Certifying the spin gap of a C₁₂H₁₀ hydrocarbon with two squares in the Pariser–Parr–Pople model

The molecule is C₁₂H₁₀, with the SMILES C=CC(C=C)=C1C2=CC=C2C1=C. Its 12 carbons, numbered in that order, have one π orbital each, and the 13 bonds are 1–2–3–4–5, 6–7–…–12, 3–6, 6–11 and 7–10. The Hamiltonian is H = −t Σ hᵢⱼ + U Σ nᵢ↑nᵢ↓ + Σ Vᵢⱼ(nᵢ − 1)(nⱼ − 1), where hᵢⱼ = Σσ (c†ᵢσ cⱼσ + h.c.) hops along a bond. Here t = 2.4 eV and U = 11.26 eV. The geometry is idealized as flat, with bonds of 1.4 Å, regular rings, radial bonds from the rings and 120° angles in the chains; 1–2–3–6, 6–3–4–5 and 2–3–6–7 are trans. The last sum has each pair of atoms once. At r Å apart, Vᵢⱼ is Ohno's form U/√(1 + (Ur/14.4)²) rounded to 0.01 eV, which at the shortest distances gives 7.59 eV at 1.40 Å, 6.11 eV at 1.98 Å and 5.25 eV at 2.425 Å.

For 12 π electrons in this finite lattice model, E(S) is the lowest energy with total spin S. Which spin lies lowest, and by how much?

Bounds are rounded outwards (lower ones down, upper ones up). Gaps and ratios come from the rounded numbers.

The Hückel levels are ±6.170, ±4.449, ±2.957, ±2.400, ±1.583 and 0 (twice) eV, so 12 free electrons leave an open shell, with two in the two orbitals at 0 eV. That level is spanned by |1⟩ − |3⟩ + |5⟩ + |7⟩ − |9⟩ and |8⟩ − |10⟩ + |12⟩, which share no atom. Atoms 1, 3, 5, 7, 9 and 11 form one sublattice, against six in the other, so Ovchinnikov's rule suggests S = 0. The table has the first four of the seven possible spins.

S | multiplets | free electrons | E(S) ≤ (Lanczos vector)
0 | 226,512 | −35.12 | −25.179
1 | 382,239 | −35.12 | −24.954
2 | 196,625 | −31.95 | −22.703
3 | 44,044 | −27.15 | −19.305

The trial states suggest Δ = E(1) − E(0) ≈ 0.225 eV, but a positive lower bound on Δ needs a lower bound on E(1) above −25.179 eV. We minimize ⟨H⟩ over moments for which ⟨A†B⟩ is a positive semidefinite matrix, and verify the dual solution in interval arithmetic. The sector enters as ⟨A†Z⟩ = 0 for Z = Σnᵢ − 12 and the total Sᶻ − S and S⁺, which annihilate a multiplet's top state. Moments are averaged over particle–hole conjugation. Rung 0 draws A and B from 1, cᵢσ, nᵢ, nᵢ↑nᵢ↓, cᵢ↑cᵢ↓ and the spins Sᵢ, and each later rung adds a family, all together with adjoints, spin-rotated images and i ↔ j.

rung | added | moments | seconds | E(0) ≥ | E(1) ≥ | Δ ≥ | Δ ≤
0 | – | 312 and 552 | 0.3 | −35.120 | −35.120 | −9.941 | 10.166
1 | nᵢ↓cᵢ↑ on the 12 atoms | 408 and 750 | 0.6 | −30.305 | −29.758 | −4.579 | 5.351
2 | c†ᵢσ cⱼσ′ and cᵢσ cⱼσ′ on the 13 bonds | 937 and 1989 | 5.8 | −27.719 | −26.950 | −1.771 | 2.765
3 | Sᶻᵢcⱼ↑ + S⁻ᵢcⱼ↓ on the 13 bonds | 1315 and 2745 | 12 | −26.793 | −26.397 | −1.218 | 1.839
4 | nᵢcⱼ↑ on the 13 bonds | 1929 and 3988 | 39 | −26.342 | −25.904 | −0.725 | 1.388

No rung proves Δ > 0: the last leaves 0.950 eV between the bounds on E(1), which is 4.2 times the expected gap. The differences of each rung's two lower bounds, 0.547, 0.769, 0.396 and 0.438 eV from rung 1 on, are only estimates. At rung 2, a rotation-invariant mixture with only ⟨S²⟩ ≥ 2 has 937 moments and gives E(1) ≥ −27.643 eV, a loss of 0.693 eV. Keeping Sᶻ = 1 but dropping the condition on S⁺ gives −26.963 eV, a loss of 0.013 eV.

Some uncertified moments at rung 4, beside the trial states', are:

moment | S = 0, optimum | S = 0, trial | S = 1, optimum | S = 1, trial
⟨Sᶻ₁⟩ | 0.000 | 0.000 | 0.123 | 0.142
⟨Sᶻ₂⟩ | 0.000 | 0.000 | −0.029 | −0.049
⟨Sᶻ₃⟩ | 0.000 | 0.000 | 0.116 | 0.157
⟨Sᶻ₄⟩ | 0.000 | 0.000 | −0.029 | −0.050
⟨Sᶻ₅⟩ | 0.000 | 0.000 | 0.121 | 0.143
⟨Sᶻ₆⟩ | 0.000 | 0.000 | 0.008 | −0.038
⟨Sᶻ₇⟩ | 0.000 | 0.000 | 0.101 | 0.100
⟨Sᶻ₈⟩ | 0.000 | 0.000 | 0.153 | 0.182
⟨h₁₂⟩ | 1.583 | 1.638 | 1.572 | 1.606
⟨h₂₃⟩ | 0.929 | 0.856 | 0.933 | 0.894
⟨h₃₄⟩ | 0.928 | 0.857 | 0.932 | 0.896
⟨h₃₆⟩ | 1.085 | 1.083 | 1.028 | 0.976
⟨h₄₅⟩ | 1.585 | 1.637 | 1.574 | 1.604
⟨h₆₇⟩ | 1.076 | 1.072 | 1.072 | 1.188
⟨h₆,₁₁⟩ | 0.767 | 0.681 | 0.765 | 0.648
⟨h₇₈⟩ | 0.989 | 1.034 | 1.006 | 0.966
electrons per orbital at −2.400 | 1.923 | 1.925 | 1.920 | 1.921
electrons per orbital at −1.583 | 1.873 | 1.833 | 1.813 | 1.846
electrons per orbital at 0.000 | 1.000 | 1.000 | 1.000 | 1.000
electrons per orbital at 1.583 | 0.127 | 0.167 | 0.187 | 0.154

For the plain Hubbard model on the same graph, in units of t, the first rungs give these lower bounds on Δ.

model | E(0) ≤ | E(1) ≤ | difference | rung 1 | rung 2
Hubbard, U = 1t | −12.018 | −11.993 | 0.025 | −0.160 | −0.157
Hubbard, U = 2t | −9.899 | −9.818 | 0.081 | −0.457 | −0.432
Hubbard, U = 4t | −6.947 | −6.782 | 0.165 | −0.880 | −0.812